Ground-state bootstrap of coupled anharmonic modes

On the whole of ℝ⁴, with ħ = 1, H = ½(p_x² + p_y² + p_z² + p_w²) + V and
  V = −x² + 0.5x⁴ + y² + y⁴ + 2z² + 0.1z⁴ + w² + w⁴ − 0.25x²yw − 0.1yw − 2yzw − 0.5yz.
Bound the ground energy E₀ on both sides.

Bounds, including derived ones, are rounded outwards (lower ones down, upper ones up). Widths and growth factors come from the printed numbers, and keep two significant digits.

The ground state is invariant under x → −x. The partial derivatives of V are
  V_x = 2x³ − 0.5xyw − 2x
  V_y = −0.25x²w + 4y³ − 2zw + 2y − 0.5z − 0.1w
  V_z = 0.4z³ − 2yw − 0.5y + 4z
  V_w = −0.25x²y + 4w³ − 2yz − 0.1y + 2w
Stationarity, ⟨[H, O]⟩ = 0, gives
  O = xp_x: ⟨p_x²⟩ = 2⟨x⁴⟩ − 0.5⟨x²yw⟩ − 2⟨x²⟩
  O = yp_y: ⟨p_y²⟩ = −0.25⟨x²yw⟩ + 4⟨y⁴⟩ − 2⟨yzw⟩ + 2⟨y²⟩ − 0.5⟨yz⟩ − 0.1⟨yw⟩
  O = zp_z: ⟨p_z²⟩ = 0.4⟨z⁴⟩ − 2⟨yzw⟩ − 0.5⟨yz⟩ + 4⟨z²⟩
  O = wp_w: ⟨p_w²⟩ = −0.25⟨x²yw⟩ + 4⟨w⁴⟩ − 2⟨yzw⟩ − 0.1⟨yw⟩ + 2⟨w²⟩
  O = p_y: −0.25⟨x²w⟩ + 4⟨y³⟩ − 2⟨zw⟩ + 2⟨y⟩ − 0.5⟨z⟩ − 0.1⟨w⟩ = 0
  O = p_z: 0.4⟨z³⟩ − 2⟨yw⟩ − 0.5⟨y⟩ + 4⟨z⟩ = 0
So E₀ = ⟨ε⟩, with ε = 1.5x⁴ − 0.75x²yw + 3y⁴ + 0.3z⁴ + 3w⁴ − 5yzw − 2x² + 2y² − yz − 0.2yw + 4z² + 2w².

Every state has ⟨O†O⟩ ≥ 0, and the ground state also has ⟨O†[H, O]⟩ ≥ 0, as O cannot lower its energy. For O = ∂_x + W, with a polynomial W, these are ⟨P⟩ ≥ 0 and ⟨N⟩ ≥ 0, where
  P = xV_x + W² − W_x, N = ½V_xx − 2WV_x + 0.5|∇W|², and likewise in the other variables.

From below:
  O = ∂_x + 0.5x: P₁ = 2x⁴ − 0.5x²yw − 1.75x² − 0.5
  O = ∂_y + 1.7y − 0.1z − 0.1w − 0.4zw: P₂ = −0.25x²yw + 4y⁴ + 0.16z²w² − 3.36yzw + 0.08z²w + 0.08zw² + 4.89y² − 0.84yz − 0.44yw + 0.01z² + 0.02zw + 0.01w² − 1.7
  O = ∂_z − 0.1y + 2z − 0.4yw: P₃ = 0.16y²w² + 0.4z⁴ + 0.08y²w − 3.6yzw + 0.01y² − 0.9yz + 8z² − 2
  O = ∂_w − 0.1y + 1.7w − 0.1y² − 0.4yz: P₄ = −0.25x²yw + 0.01y⁴ + 0.08y³z + 0.16y²z² + 4w⁴ + 0.02y³ + 0.08y²z − 0.34y²w − 3.36yzw + 0.01y² − 0.44yw + 4.89w² − 1.7
  ε − 0.5P₁ − 0.5P₂ − 0.5P₃ − 0.5P₄ = 0.5x⁴ − 0.25x²yw + 0.995y⁴ − 0.04y³z − 0.08y²z² − 0.08y²w² + 0.1z⁴ − 0.08z²w² + w⁴ − 0.01y³ − 0.04y²z + 0.13y²w + 0.16yzw − 0.04z²w − 0.04zw² − 1.125x² − 0.455y² − 0.13yz + 0.24yw − 0.005z² − 0.01zw − 0.45w² + 2.95
This is 2.07 plus a sum of squares, whose exact Gram matrix has size 10.
Hence E₀ ≥ 2.07.

From above:
  O = ∂_x + 2.1x: N₅ = −8.4x⁴ + 2.1x²yw + 11.4x² − 0.25yw + 1.205
  O = ∂_y + 3y: N₆ = 1.5x²yw − 24y⁴ + 12yzw − 6y² + 3yz + 0.6yw + 5.5
  O = ∂_z + 2.1z: N₇ = −1.68z⁴ + 8.4yzw + 2.1yz − 16.2z² + 4.205
  O = ∂_w + 2.9w: N₈ = 1.45x²yw − 23.2w⁴ + 11.6yzw + 0.58yw − 5.6w² + 5.205
  −ε − 0.2N₅ − 0.2N₆ − 0.3N₇ − 0.2N₈ + 0.1V_z = 0.18x⁴ − 0.26x²yw + 1.8y⁴ + 0.204z⁴ + 1.64w⁴ − 2.24yzw + 0.04z³ − 0.28x² − 0.8y² − 0.23yz − 0.186yw + 0.86z² − 0.88w² − 0.05y + 0.4z − 3.6435
This equals −4.3 + vᵀGv, where the positive pivots of G's Gaussian elimination show that it is a sum of squares:
  v = (w², z², yw, y², x², z, y, 1), G = [1.64, 0, 0, −0.76, 0, 0, 0, −0.44; 0, 0.204, 0, 0, 0, 0.02, 0, −0.1; 0, 0, 1.52, 0, −0.13, −1.12, 0, −0.093; −0.76, 0, 0, 1.8, 0, 0, 0, −0.45; 0, 0, −0.13, 0, 0.18, 0, 0, −0.14; 0, 0.02, −1.12, 0, 0, 1.06, −0.115, 0.2; 0, 0, 0, 0, 0, −0.115, 0.1, −0.025; −0.44, −0.1, −0.093, −0.45, −0.14, 0.2, −0.025, 0.6565], pivots ≈ 1.6, 0.20, 1.5, 1.4, 0.17, 0.18, 0.026, 0.035
Hence E₀ ≤ 4.3.

Give weight 1 to x, y, z and w and weight 2 to each momentum. Both conditions, for all O up to a total weight, and stationarity, for products of two such O, form a semidefinite program in the moments. Its least and greatest ⟨H⟩ bound E₀, and its duals are checked exactly. The width between the bounds is relative to the zero-point energy, E₀ − min V ≈ 3.43.

constraints | free moments | lower | upper | width | seconds
⟨V⟩ with position moments only | 45 | −0.5001 | none | — | 0.07
weight 2, without ⟨O†[H, O]⟩ ≥ 0 | 39 | 2.20 | none | — | 0.1
weight 2 (19 operators) | 63 | 2.20 | 3.78 | 0.46 | 0.2
weight 3 (55 operators) | 235 | 2.909 | 3.09 | 0.053 | 4

Trial states give E₀ ≤ 2.940 (Hartree product) and E₀ ≤ 2.927 (20 oscillator states a variable).

With constraints left out at weight 3, each bound's distance from the opposite end of the best interval, [2.909, 2.927], grows by the factor in brackets:

restriction | lower | upper
no O above weight 2 mixes variables | 2.846 (×4.5) | 3.13 (×1.2)
no O above weight 2 mixes three variables | 2.908 (×1.1) | 3.09 (×1.0)
⟨O†O⟩ only without momenta | 0.91 (×110) | 3.57 (×3.7)
⟨O†[H, O]⟩ ≥ 0 only to weight 2, stationarity kept | 2.20 (×40) | 3.78 (×4.8)
no O of weight 3 acts on z | 2.896 (×1.7) | 3.12 (×1.2)

The same constraints bound other means. The further columns are uncertified.

mean of | certified at weight 3 | a loose optimum at weight 2, without ⟨O†[H, O]⟩ ≥ 0 | Hartree product state
y | [−0.0040, 0.0059] | 0.0021 | 0 within 10⁻⁴
z | [0.0017, 0.0052] | 0.0089 | 0 within 10⁻⁴
w | [0.0016, 0.0113] | 0.0075 | 0 within 10⁻⁴
x² | [0.50, 0.76] | 1.11 | 0.60
y² | [0.2322, 0.2401] | 0.29 | 0.23
z² | [0.2451, 0.2470] | 0.25 | 0.24
w² | [0.2313, 0.2390] | 0.29 | 0.23
x²y² | [0.116, 0.200] | 0.32 | 0.14
zw | [−0.0006, 0.0022] | 0.0021 | 0 within 10⁻⁴

The covariance of x² and y² is in [−0.07, 0.09], which leaves its sign open. O = x − 0.13x³ has zero mean, ⟨O[H, O]⟩ ≤ 0.3621 and ⟨O²⟩ ≥ 0.324, so E₁ − E₀ ≤ 1.118 (diagonalization gives 0.786). The variance of y is at least 0.232, so the dipole sum rule makes its polarizability at least 4 × 0.232² ≥ 0.215.